Three lower bounds compared for a well with exponential walls

(a) A particle on the line has H = −d²/dx² + V with V = (1/10)e^(−3x) + (1/2)e^(2x) (ħ²/2m = 1). E₀ is its lowest energy. Bound E₀ by a solvable potential, by a factorization and by Temple's inequality.
(b) As in (a), with V = (1/2)e^(−3x) + (1/2)e^(2x).

Bounds are rounded outwards (lower ones down, upper ones up), and energy variances are rounded up. Gaps, percentages and ratios of misses come from the rounded numbers as printed.

(a) Put y = e^(−x) > 0, so that y′ = −y and V = y³/10 + 1/(2y²).

The Morse potential V₀ = y² − 16y/5 has levels eₙ = −(11/10 − n)² for n < 11/10, and a continuum from 0. Since
  y²(V − V₀ − 11/4) = y⁵/10 − y⁴ + 16y³/5 − 11y²/4 + 1/2 = (y − 5/6)²[(1/10)y(y − 25/6)² + y/180 + 71/192] + (625/1728)(y − 41/50)² ≥ 0
min–max gives E₀ ≥ −121/100 + 11/4 = 77/50.

For real W(x), integrating ‖ψ′ + Wψ‖² by parts gives H = A†A + U, with A = d/dx + W and U = V + W′ − W². As A†A ≥ 0, E₀ ≥ inf U, and a number lies under U if the difference can be written with no negative term. With W = ky + b + a/y, U = y³/10 − k²y² − (2bk + k)y − 2ak − b² + (a − 2ab)/y + (1/2 − a²)/y², and inf U is largest near a = 0.707, b = 0.300 and k = −0.776. For W = −39y/50 + 31/100 + 7/(10y),
  W′ = 39y/50 + 7/(10y) and W² = 1521y²/2500 − 1209y/2500 − 9959/10000 + 217/(500y) + 49/(100y²)
  U = y³/10 − 1521y²/2500 + 3159y/2500 + 9959/10000 + 133/(500y) + 1/(100y²)
  y²(U − 403/200) = y⁵/10 − 1521y⁴/2500 + 3159y³/2500 − 10191y²/10000 + 133y/500 + 1/100 = (y − 3/4)²[(1/10)y(y − 23/10)² + (1/625)(y − 185/64)² + 4063/921600] + 43y²/72000 + 59y/192000 ≥ 0
so E₀ ≥ 403/200 = 2.015.

Let E₁ be the next level. The Morse potential V₀ = 36y²/25 − 6y has levels eₙ = −(2 − n)² for n < 2, and a continuum from 0. Since
  y²(V − V₀ − 22/5) = y⁵/10 − 36y⁴/25 + 6y³ − 22y²/5 + 1/2 = (y − 3/5)²[(1/10)y(y − 33/5)² + 3y/125 + 832/625] + 129y/6250 + 649/31250 ≥ 0
min–max gives E₁ ≥ −1 + 22/5 = 17/5. If E₁ ≥ ρ, then (H − E₀)(H − ρ) ≥ 0, so a state of mean energy η < ρ and variance σ² gives Temple's bounds η − σ²/(ρ − η) ≤ E₀ ≤ η.

For ψ = φ = y^(5/2) e^(−3y/2), (H + 25/4)ψ = (y³/10 − 9y²/4 + 9y + 1/(2y²))φ. Averaging over the normalized φ², ⟨yⁿ⁺¹⟩/⟨yⁿ⟩ = (n + 5)/3, so ⟨1/y⁴⟩ = 27/8, ⟨1/y²⟩ = 3/4, ⟨1/y⟩ = 3/4, ⟨y⟩ = 5/3, ⟨y²⟩ = 10/3, ⟨y³⟩ = 70/9, ⟨y⁴⟩ = 560/27, ⟨y⁵⟩ = 560/9 and ⟨y⁶⟩ = 5600/27. Then
  (ψ, (H + 25/4)ψ) = ⟨y³/10 − 9y²/4 + 9y + 1/(2y²)⟩ = 7/9 − 15/2 + 15 + 3/8 = 623/72
  ‖(H + 25/4)ψ‖² = ⟨y⁶/100 − 9y⁵/20 + 549y⁴/80 − 81y³/2 + 81y² + y/10 − 9/4 + 9/y + 1/(4y⁴)⟩ = 56/27 − 28 + 427/3 − 315 + 270 + 1/6 − 9/4 + 27/4 + 27/32 = 66457/864
so η = −25/4 + 623/72 = 173/72 and σ² = 66457/864 − (623/72)² < 2.05. Thus E₀ ≥ 173/72 − 2.05/(17/5 − 173/72) = 8971/25848 > 0.347.

So 2.015 ≤ E₀ ≤ 2.403, a gap of 25% of the zero-point energy (1.54). Numerically (uncertified) E₀ ≈ 2.0575. On the same scale the lower bounds 1.540, 2.015 and 0.347 miss it by 34%, 2.8% and 111%, and the upper by 22%. Here the factorization comes 0.5175/0.0425 ≈ 12 times closer than the solvable potential.

(b) Put y = e^(−x) > 0, so that y′ = −y and V = y³/2 + 1/(2y²).

The Morse potential V₀ = 49y²/16 − 49y/8 has levels eₙ = −(5/4 − n)² for n < 5/4, and a continuum from 0. Since
  y²(V − V₀ − 119/30) = y⁵/2 − 49y⁴/16 + 49y³/8 − 119y²/30 + 1/2 = (y − 3/4)²[(1/2)y(y − 5/2)² + (3/16)(y − 2)² + 325/2352] + (529/62720)(y − 5/23)² ≥ 0
min–max gives E₀ ≥ −25/16 + 119/30 = 577/240.

With W = ky + b + a/y, U = y³/2 − k²y² − (2bk + k)y − 2ak − b² + (a − 2ab)/y + (1/2 − a²)/y², and inf U is largest near a = 0.695, b = 0.383 and k = −1.37. For W = −34y/25 + 37/100 + 7/(10y),
  W′ = 34y/25 + 7/(10y) and W² = 1156y²/625 − 629y/625 − 17671/10000 + 259/(500y) + 49/(100y²)
  U = y³/2 − 1156y²/625 + 1479y/625 + 17671/10000 + 91/(500y) + 1/(100y²)
  y²(U − 1181/400) = y⁵/2 − 1156y⁴/625 + 1479y³/625 − 5927y²/5000 + 91y/500 + 1/100 = (y − 1/2)²[(y − 11/8)²(y/2 + 64/3025) + 2567y²/605000 + 153y/176000] + 19y³/5000 ≥ 0
so E₀ ≥ 1181/400 > 2.952.

The Morse potential V₀ = 4y² − 34y/3 has levels eₙ = −(7/3 − n)² for n < 7/3, and a continuum from 0. Since
  y²(V − V₀ − 53/8) = y⁵/2 − 4y⁴ + 34y³/3 − 53y²/8 + 1/2 = (y − 1/2)²[(1/2)y(y − 7/2)² + 19y/12 + 47/24] + y/32 + 1/96 ≥ 0
min–max gives E₁ ≥ −16/9 + 53/8 = 349/72 > 19/4.

For ψ = φ = y³ e^(−3y), (H + 9)ψ = (y³/2 − 9y² + 21y + 1/(2y²))φ. Averaging over the normalized φ², ⟨yⁿ⁺¹⟩/⟨yⁿ⟩ = (n + 6)/6, so ⟨1/y⁴⟩ = 54/5, ⟨1/y²⟩ = 9/5, ⟨1/y⟩ = 6/5, ⟨y⟩ = 1, ⟨y²⟩ = 7/6, ⟨y³⟩ = 14/9, ⟨y⁴⟩ = 7/3, ⟨y⁵⟩ = 35/9 and ⟨y⁶⟩ = 385/54. Then
  (ψ, (H + 9)ψ) = ⟨y³/2 − 9y² + 21y + 1/(2y²)⟩ = 7/9 − 21/2 + 21 + 9/10 = 548/45
  ‖(H + 9)ψ‖² = ⟨y⁶/4 − 9y⁵ + 102y⁴ − 378y³ + 441y² + y/2 − 9 + 21/y + 1/(4y⁴)⟩ = 385/216 − 35 + 238 − 588 + 1029/2 + 1/2 − 9 + 126/5 + 27/10 = 162737/1080
so η = −9 + 548/45 = 143/45 and σ² = 162737/1080 − (548/45)² < 2.39. Thus E₀ ≥ 143/45 − 2.39/(19/4 − 143/45) = 4222/2547 > 1.657.

So 2.952 ≤ E₀ ≤ 3.178, a gap of 11% of the zero-point energy (2.03). Numerically (uncertified) E₀ ≈ 3.0065. On the same scale the lower bounds 2.404, 2.952 and 1.657 miss it by 30%, 2.7% and 66%, and the upper by 8.4%. Here the factorization comes 0.6025/0.0545 ≈ 11 times closer than the solvable potential.